A moment bootstrap for the spinless t–V model on a chain with triangles, four-rings and four sites per cell at n = 3/8

Spinless fermions move on an infinite one-dimensional lattice with sites A, B, C and D in each cell. Each cell's bonds, with the far end's cell offset in brackets, are of five types:
  α: A–B, A–D
  β: A–C
  γ: B–C, C–D
  δ: A–A(1)
  ζ: D–B(1)
Coordination numbers are 5 for A, and 3 for B, C and D.

  H = Σ_bonds [−t T_ij + V n_i n_j],

with T_ij = c†_i c_j + h.c. and n_i = c†_i c_i. Here t = 1 and V = 6. There are n = 3/8 fermions per site, or 3/2 per cell, and e is the ground-state energy per site. Which families of operators raise the lower bound on e most?

Bounds on e are rounded outwards (lower ones down, upper ones up). Gaps and percentages come from the rounded bounds.

For any operators O_a, the matrix ⟨O_a† O_b⟩ is positive semidefinite. The expectation values (moments) of a ground state averaged over the symmetries of H obey this. So the least energy of all symmetric moments that do, and that have the given density, is a lower bound, which a sum of squares certifies. Sites are named by position, so B1 is site B of cell 1. The equations of motion
  [c(A1), H] = −[c(A0) + c(B1) + c(C1) + c(D1) + c(A2)] + 6 [n(A0) + n(B1) + n(C1) + n(D1) + n(A2)] c(A1),
  [c(B1), H] = −[c(D0) + c(A1) + c(C1)] + 6 [n(D0) + n(A1) + n(C1)] c(B1),
  [c(C0), H] = −[c(A0) + c(B0) + c(D0)] + 6 [n(A0) + n(B0) + n(D0)] c(C0)
suggest which O to try.

Positive density matrices on single bonds, kept throughout, give e ≥ −1.3624. At that optimum the amplitudes g = ⟨c†_i c_j⟩ around site A have Σg² = 2 × 0.4083² + 0.4082² + 2 × 0.5000² ≈ 1.000, above Pauli's limit ⟨n⟩(1 − ⟨n⟩) = 0.500 × 0.500 ≈ 0.250. Operators are taken from windows: those of radius 0 to 3, counted in bonds, around the sites D0 B1 hold 2, 6, 10 and 18 sites. Taking as O every c_i and c†_i in the largest window gives −0.7695. With windows of radius 0, 1, 2 and 3 this bound is −1.3624, −0.8950, −0.7905 and −0.7695.

Upper bounds come from trial states. Uncorrelated sites, filled at random, have energy 189/128. A Hartree–Fock state in a doubled cell (densities that differ by up to 0.88 on equivalent sites) gives e ≤ −0.3029. A matrix-product state of bond dimension 16 gives e ≤ −0.3104. A gap is the distance from a lower bound to −0.3104, relative to the energy 189/128 + 0.3104 ≈ 1.7870 gained over the uncorrelated sites.

Each round now tries every remaining family and keeps the best. One-site operators fill the window of radius 3, and the others that of radius 2, which has 14 bonds. Here a pair i, j is a bond; a triple i, j, k is any three connected sites; l is two bonds from i; ñ_i = n_i − ½. Adjoints are included. The 6-site ρ is the density matrix of the sites A0 C0 D0 A1 B1 C1. A ground state also has ⟨[H, O]⟩ = 0, which is tried for number-conserving O of low degree whose equation needs no new moments. Trials above a size limit were skipped. Each entry is the rise of the rounded lower bound, in percent of the distance 0.4591 from −0.7695 to the upper bound, and 0 stands for anything under 0.05.
family | new moments at first | round 1 | round 2 | round 3 | round 4 | round 5 | round 6
{n_i, c†_i c_j} | 168 | 60.9 | 2.0 | 0.4 | 1.1 | kept | kept
c_i c_j | 40 | 4.2 | 0 | 0 | 0 | 0 | 0
ñ_i c_j | 254 | 81.5 | kept | kept | kept | kept | kept
ñ_i ñ_j | 34 | 5.0 | 0 | 0 | 0 | 0.4 | kept
c†_i c_j c_k | 1002 | 0 | not tried | not tried | not tried | not tried | not tried
ñ_i ñ_j c_k | 1226 | 55.9 | not tried | not tried | not tried | not tried | not tried
c_i c_j c_k | 267 | 5.0 | 0.4 | 0.3 | 0.1 | 0 | 0
c_i c_l | 75 | 0 | 0 | 0 | 0 | 0 | 0
ñ_i c_l | 388 | 0 | 8.2 | kept | kept | kept | kept
6-site ρ | 250 | 55.8 | 4.9 | 0.7 | kept | kept | kept
⟨[H, O]⟩ = 0 | 0 | no equations | 0.4 | 0.3 | 0.4 | 0.4 | 0.4
Once ñ_i c_j is in, the gain from ñ_i c_l grows from 0% to 8.2%. Once 6-site ρ is in, the gain from {n_i, c†_i c_j} grows from 0.4% to 1.1%. Most of what {n_i, c†_i c_j} offered in round 1 is also supplied by ñ_i c_j. Most of what 6-site ρ offered in round 1 is also supplied by ñ_i c_j.

In the ladder each row adds to those above it. The last columns are some uncertified means at one optimum. Sums and limits use their unrounded values.
added | moments | largest matrix | seconds for this solve alone | lower bound | gap | T_ij on α | T_ij on β | T_ij on γ | T_ij on δ | T_ij on ζ | Σg² | Pauli's limit
bonds only | 13 | 2 | <0.1 | −1.3624 | 59% | 0.817 | 0.816 | 0.667 | 1.000 | 0.667 | 1.000 | 0.250
c_i | 47 | 18 | <0.1 | −0.7695 | 26% | 0.450 | 0.587 | 0.462 | 0.175 | 0.491 | 0.203 | 0.219
ñ_i c_j | 301 | 46 | 0.1 | −0.3953 | 4.8% | 0.290 | 0.466 | 0.350 | 0.102 | 0.446 | 0.101 | 0.182
ñ_i c_l | 798 | 82 | 0.4 | −0.3578 | 2.7% | 0.262 | 0.482 | 0.341 | 0.069 | 0.386 | 0.095 | 0.176
6-site ρ | 956 | 82 | 0.7 | −0.3545 | 2.5% | 0.265 | 0.487 | 0.345 | 0.062 | 0.377 | 0.096 | 0.173
{n_i, c†_i c_j} | 1048 | 82 | 0.9 | −0.3496 | 2.2% | 0.264 | 0.483 | 0.339 | 0.065 | 0.370 | 0.095 | 0.176
ñ_i ñ_j | 1114 | 82 | 0.9 | −0.3477 | 2.1% | 0.264 | 0.488 | 0.339 | 0.064 | 0.367 | 0.096 | 0.174
⟨[H, O]⟩ = 0 | 1114 | 82 | 0.9 | −0.3458 | 2.0% | 0.265 | 0.488 | 0.343 | 0.044 | 0.385 | 0.096 | 0.173

From the bound −0.3458 after round 6, leaving out ñ_i c_j costs 0.0084; c_i costs 0.0071; {n_i, c†_i c_j} costs 0.0068; 6-site ρ costs 0.0050; ñ_i c_l costs 0.0046; ñ_i ñ_j costs 0.0019; ⟨[H, O]⟩ = 0 costs 0.0019.

The gap 0.0354 of the best bound splits among the terms of H by the difference of their uncertified means:
term | coefficient per site | mean in the bound | in the best trial state | part of the gap
T_ij on α bonds | −0.5 | 0.26464 | 0.22844 | 0.018
n_i n_j on α bonds | 3 | 0.01435 | 0.01294 | −0.004
T_ij on β bonds | −0.25 | 0.48833 | 0.49499 | −0.002
n_i n_j on β bonds | 1.5 | 0.00392 | 0.00047 | −0.005
T_ij on γ bonds | −0.5 | 0.34266 | 0.29827 | 0.022
n_i n_j on γ bonds | 3 | 0.02462 | 0.02153 | −0.009
T_ij on δ bonds | −0.25 | 0.04391 | 0.05055 | −0.002
n_i n_j on δ bonds | 1.5 | 0.00555 | 0.00660 | 0.002
T_ij on ζ bonds | −0.25 | 0.38484 | 0.30428 | 0.020
n_i n_j on ζ bonds | 1.5 | 0.03735 | 0.03423 | −0.005

Result: −0.3458 ≤ e ≤ −0.3104, a gap of 2.0%.